Completing the square for H₇⁶⁺ as a capped trigonal antiprism

Nuclei 1–3 (charge 1) are at height z = 0.72, 0.72 from the z axis, at azimuths 0°, 120° and 240°; nuclei 4–6 (charge 1) are at height z = −0.72, 0.72 from the z axis, at azimuths 60°, 180° and 300°; nucleus 7 (charge 1) is at (0,0,2.16). They are held fixed. An electron in ℝ³, at distances r₁, …, r₇ from them, has H = −½Δ − 1/r₁ − … − 1/r₇ in atomic units. We bound its ground energy E from below by an inequality that holds point by point.

Bounds are rounded outwards (lower ones down, upper ones up), and the proved floor on W also leaves a small margin. Gaps, and the percentages of them closed, come from the printed numbers.

For any real vector field F, ‖∇ψ + Fψ‖² ≥ 0 shows that E is at least the infimum of W = V + ½div F − ½|F|², V being H's potential. With unit vectors uᵢ pointing away from the nuclei, div uᵢ = 2/rᵢ. So F = u₁ + u₂ + u₃ + u₄ + u₅ + u₆ + u₇ cancels V exactly, but reaches |F| = 7 far away and proves only E ≥ −24.5.

The point group C₃v makes the sites within {1–3} and {4–6} equivalent. The distances are
site | to 1 | to 2 | to 3 | to 4 | to 5 | to 6 | to 7
1 | 0 | 1.25 | 1.25 | 1.61 | 2.04 | 1.61 | 1.61
4 | 1.61 | 1.61 | 2.04 | 0 | 1.25 | 1.25 | 2.97
7 | 1.61 | 1.61 | 1.61 | 2.97 | 2.97 | 2.97 | 0

Keep those cusps but let F = Σ fᵢuᵢ weaken with tᵢ = rᵢ/(rᵢ + 1.5). Then V + ½div F = Σ [(fᵢ − Zᵢ)/rᵢ + ½uᵢ·∇fᵢ], Zᵢ being the charges. Tuning the coefficients, and then searching among round ones nearby, gives
f₁ = 1 − 2.6t₁ − 1.6t₁² + 1.7t₁(t₂+t₃) + 1.1t₁(t₄+t₆) + 0.1t₁t₅ + 1.1t₁t₇,
f₄ = 1 − 1.5t₄ − 3.1t₄² + 0.9t₄(t₅+t₆) + 0.5t₄t₇,
f₇ = 1 − 1.8t₇ − 1.9t₇² − 0.9t₇(t₁+t₂+t₃) + 0.5t₇(t₄+t₅+t₆),
and the others by symmetry. Far away every t is 1, so Σ fᵢ = 3×3.6 + 3×(−1.3) + (−3.9) = 3 and W = −4.5. At some nearer points, in floating point, with W from the two rounded columns before it:
point | all tᵢ | all fᵢ | V + ½div F | ½F² | W
centroid | 0.36 0.36 0.36 0.46 0.46 0.46 0.55 | 0.89 0.89 0.89 0.17 0.17 0.17 −0.73 | −5.055 | 0.015 | −5.070
midway 1–2 | 0.29 0.29 0.42 0.50 0.54 0.54 0.50 | 0.96 0.96 0.79 0.09 −0.06 −0.06 −0.43 | −4.639 | 0.270 | −4.909
midway 4–5 | 0.54 0.50 0.54 0.29 0.29 0.42 0.66 | 0.91 0.92 0.91 0.58 0.58 0.19 −1.61 | −4.473 | 0.471 | −4.944
midway 1–4 | 0.35 0.44 0.50 0.35 0.50 0.44 0.60 | 1.01 0.90 0.84 0.50 −0.01 0.20 −1.07 | −4.432 | 0.506 | −4.938
midway 1–7 | 0.35 0.44 0.44 0.60 0.62 0.60 0.35 | 1.04 0.92 0.92 −0.25 −0.33 −0.25 0.07 | −3.974 | 0.854 | −4.828
At a nucleus W stays finite, but can depend on the direction of approach: −4.53 ± 0.49 at 1, −4.65 ± 0.35 at 4 and −4.96 ± 0.003 at 7. The lowest value that a search finds is −5.110, at the distances 1.8, 1.8, 2.3, 0.22, 1.4, 1.4, 3.1 from the nuclei. Points prove nothing between them, so interval arithmetic covers space, up to symmetry, with about 60000 boxes, and proves W ≥ −5.12 in all of them and beyond. Hence E ≥ −5.12.

W is concave in the coefficients, so tuning them is a convex problem. The proved floors below come from unrounded coefficients, tuned with a penalty on their size and a margin far away to spare boxes; the last column is the optimum without those, on sample points and uncertified. If ten million boxes give no proof, the penalty is raised, and the table counts only the last try. Gaps are measured from the top of −4.9118 ≤ E ≤ −4.9093, which 14 Sturmian shells give in 1.2 s.
terms in fᵢ | coefficients | E ≥ | gap/(−E) | boxes | time | optimum
tᵢ | 3 | −6.93 | 41% | 2000 | 0.3 s | −6.88
up to tᵢ² | 6 | −6.53 | 33% | 50000 | 0.3 s | −6.49
up to tᵢ⁴ | 12 | −5.39 | 9.8% | 60000 | 0.4 s | −5.34
up to tᵢ², tᵢtⱼ | 16 | −5.04 | 2.7% | 300000 | 2.7 s | −5.03
up to tᵢ³, tᵢtⱼ | 19 | −4.989 | 1.6% | 2000000 | 10 s | −4.987
up to tᵢ⁴, tᵢtⱼ, tᵢ²tⱼ, tᵢtⱼ² | 42 | −4.936 | 0.54% | 5000000 | 27 s | −4.926

From the optimum −6.49, two more powers of tᵢ close 73% of the gap, and the products tᵢtⱼ instead close 92%. In the second row, 51% of the optimum's Lagrange multipliers sit within 0.075 of {4–6}, where W swings over −5.33 ± 1.16 with the direction. With the products that swing is ± 0.34. Leaving out one product and its symmetric partners widens the fourth row's optimal gap by under a fifth for t₁t₂ (1.25 apart), t₁t₄ (1.61 apart), t₁t₅ (2.04 apart), t₁t₇ (1.61 apart), t₄t₅ (1.25 apart) or t₄t₇ (2.97 apart).